Two electrons on a sphere around a magnetic monopole, between two solvable couplings

Two electrons on a sphere that is pierced evenly by three flux quanta have H = ½(π₁² + π₂²) + V, with V = 2/r along the chord r, for unit radius. For a radius of 2 bohr the energy is E/4 hartree. The π are kinetic momenta, every Landau level is kept, and there is no Zeeman term. E is the lowest level with total angular momentum 0, whose states are spatially antisymmetric.

Bounds are rounded outwards (lower ones down, upper ones up), and λ's fraction of the way between the solvable couplings is rounded down. Relative errors come from the printed numbers.

Write the state as f(r) times the free state in the lowest Landau level. On f, H = 3/2 + K + V, and means ⟨…⟩ have the weight r⁷ on [0, 2]. Here Krᵏ = ¼k(k + 8) rᵏ − k(k + 6) rᵏ⁻². With V = λ/r and ε = E − 3/2, f = Σcₖrᵏ needs k(k + 6)cₖ = λcₖ₋₁ + [¼(k − 2)(k + 6) − ε]cₖ₋₂, with c₀ = 1.

At λ = 0, f = 1 has ε = 0.

To end at degree 1 the series needs ε = 9/4, and then c₁ = (1/7)λ and c₂ = −9/64 + (1/112)λ². The largest zero of c₂, λ² = 63/4, λ ≈ 3.96863, gives the nodeless ground state f ≈ 1 + 0.5669r.

ε(λ) is concave, being a minimum of linear functions, and λ = 2 lies at least 0.50395 of the way from 0 to 3.96863, so ε ≥ 0.50395 × 9/4 ≥ 1.1338. The two exact states, used as trial states, give the tangents 2 × 0.57143 ≤ 1.1429 and 9/4 − 1.96863 × 0.56294 ≤ 1.1418, whose slopes are their means of 1/r.

At λ = 2 itself, take ε = 0.57, the best from a scan, and stop at degree 1, working with exact coefficients and rounding only for display:
f ≈ 1 + (2/7)r
(K + V − 0.57)f ≈ 0.001429 + 0.4800r.
Both are positive, so Barta gives ε ≥ 0.57.

⟨Krᵏ⟩ = 0 and ⟨r⟩ = 16/9 give ⟨r²⟩ = 16/5. So Barta's unrounded f has ⟨f²⟩ ≈ 2.2771, mean 0.57 + 0.568419 and variance 0.00175. The second level is 5 at λ = 0, and it rises with λ, so Temple subtracts 0.00175/(5 − 1.138419).

Against the estimate ε ≈ 1.13808645 from 14 powers:
method | ε | relative error
chord | ≥ 1.1338 | 0.38%
series of degree 1 | ≥ 0.57 | 50%
Temple | ≥ 1.13796 | 0.011%
better tangent | ≤ 1.1418 | 0.33%
mean of Barta's f | ≤ 1.13842 | 0.029%
Hence 2.63796 ≤ E ≤ 2.63842.